Lower bounds from smaller clusters, for d d π⁻ π⁻

Four point charges move in continuous three-dimensional space, with H = Σ pᵢ²/2mᵢ + Σᵢ<ⱼ qᵢqⱼ/rᵢⱼ and ħ = 1. Particles 1 to 4 are d, d, π⁻, π⁻, with charges +1, +1, −1, −1 and masses 17.75, 17.75, 1.321, 1.321 in muon masses, so that energies are in muonic hartree. Only Coulomb forces act, and nothing decays. E is the bottom of the spectrum, at zero total momentum, with identical particles symmetric in space. Labels such as 13 name groups of particles. Bound E by splitting H.

Bounds are rounded outwards (lower ones down, upper ones up), with the hydrogen molecules' inverse masses rounded down. Gaps, and percentages of them, come from the printed numbers.

If H is split into pieces, E is at least the sum of their ground energies. An attraction −g/r with kinetic energy νk²/2, where the momentum k is conjugate to the separation, has the ground energy −g²/(2ν). An isolated pair has ν = 1/mᵢ + 1/mⱼ:
attracting pairs | g | ν | energy alone
13, 14, 23, 24 | 1 | 1/17.75 + 1/1.321 | −0.6147

Drop the repulsions (12, 34) and divide each particle's kinetic energy equally among its attractions. Rounded down, the pairs get ν₁₃ = ν₁₄ = ν₂₃ = ν₂₄ = 0.4066, so E ≥ −½[4 × 1/0.4066] ≥ −4.9189. Tuning the shares was found to gain under 1%.

At zero total momentum p₁ can be eliminated, and any combination Σcₙpₙ with cⱼ − cᵢ = 1 (and c₁ = 0) is conjugate to the separation of i and j. A semidefinite program picks
k₁₃ = 0.236p₂ + p₃ + 0.134p₄, ν₁₃ = 0.504
k₁₄ = 0.236p₂ + 0.134p₃ + p₄, ν₁₄ = 0.504
k₂₃ = −0.236p₂ + 0.764p₃ − 0.102p₄, ν₂₃ = 0.504
k₂₄ = −0.236p₂ − 0.102p₃ + 0.764p₄, ν₂₄ = 0.504
To three decimals, Σνk² is 0.112p₂² + 0.812p₃² + 0.812p₄² + 0.112p₂·p₃ + 0.112p₂·p₄ + 0.113p₃·p₄, and twice the kinetic energy is 0.113p₂² + 0.813p₃² + 0.813p₄² + 0.113p₂·p₃ + 0.113p₂·p₄ + 0.113p₃·p₄. Unrounded, the latter minus the former is positive semidefinite. So E ≥ −½[4 × 1/0.504] ≥ −3.9683.

A triple can also keep part of a repulsion. Each takes a positive part of the kinetic form, which fixes its three ν (rounded here, with their shares of the isolated values; the rest of each is spent in triples that lack that pair). Its energy is at least inf (hφ)/φ for its Hamiltonian h and any φ > 0 (Barta). Here log φ is a polynomial of 255 terms in compactified distances, and Bernstein expansions verify the infimum. With optimized shares:
134 (and likewise 234): potential −0.46/r₁₃ − 0.46/r₁₄ + 0.5/r₃₄, with ν₁₃ = 0.2603 (32%), ν₁₄ = 0.2603 (32%), ν₃₄ = 0.2148 (14%). Its pair 13 alone would have −0.4065, and the triple is above −0.41146.
123 (and likewise 124): potential −0.54/r₁₃ − 0.54/r₂₃ + 0.5/r₁₂, with ν₁₃ = 0.4433 (55%), ν₂₃ = 0.4433 (55%), ν₁₂ = 0.0031 (2.8%). Its pair 13 alone would have −0.3289, and the triple is above −0.41310.
So E ≥ −2 × 0.41146 − 2 × 0.41310 ≥ −1.6492.

Alternatively, keep all six forces. At each distance R of its nuclei, a hydrogen molecule's electrons lie above the clamped curve W(R), which includes 1/R and is bounded below separately. Let −ε(s) be the resulting lower bound on the nuclear motion sk²/2 + W, so that ε(0) = 1.1746. Let 3 and 4 play the molecule's electrons, with an inverse mass of at least a = 0.757, and keep only the relative motion of 1 and 2, whose inverse masses, rounded down, add up to ν = 0.11266. Scaling gives s = ν/a ≥ 0.14, and E ≥ −ε/a = −1.0762/0.757 ≥ −1.4217. Better, give a share θ of the whole potential to this molecule, with a = 0.7558, and the rest to a second, of opposite charges, in which 1 and 2 play the electrons, with inverse mass b = 0.03362. What is left lets the nuclei vibrate with s = (0.11266 − 2b)/a ≥ 0.06 and (1.514 − 2a)/b ≥ 0.071. So E ≥ −1.1066θ²/a − 1.1012(1 − θ)²/b, whose maximum, near θ = 0.957, is at least −1.4015.

From above, 200 correlated Gaussians give E ≤ −1.3361, in ball arithmetic. Relative to that energy:
pieces | E ≥ | gap | seconds
pairs, equal shares | −4.9189 | 268% | –
pairs, mixed momenta | −3.9683 | 197% | 0.02
triples | −1.6492 | 23% | 48
one hydrogen molecule | −1.4217 | 6.4% | –
two hydrogen molecules | −1.4015 | 4.9% | –
Thus −1.4015 ≤ E ≤ −1.3361, from the row for two hydrogen molecules. Triples close 88% of the gap that pairs leave.

The rest is uncertified. The triples' own trial energies add up to −1.6367, so up to about 4.0% of their gap comes from bounding them, and the rest from the splitting. With the repulsions dropped, the best triples would give about −3.79. In the Gaussian state the repulsion is 0.713 (12) and 0.630 (34), or 51% of the pairs' gap of 2.6322. Each triple's mean in that state exceeds its bound. The last column is the loss, relative to |E|, of the best splitting without that triple and its copies.
triple | mean | excess, over all copies | loss without it
134 (×2) | −0.29398 | 0.23496 | 40%
123 (×2) | −0.37411 | 0.07798 | 88%

The relaxations' optimal ⟨1/r⟩, beside the Gaussian state's:
pairs | coupling | pairs' optimum | triples' optimum | Gaussians
12 | +1 | dropped | 0.63 | 0.713
13, 14, 23, 24 | −1 | 1.98 | 1.1 | 1.00
34 | +1 | dropped | 0.31 | 0.630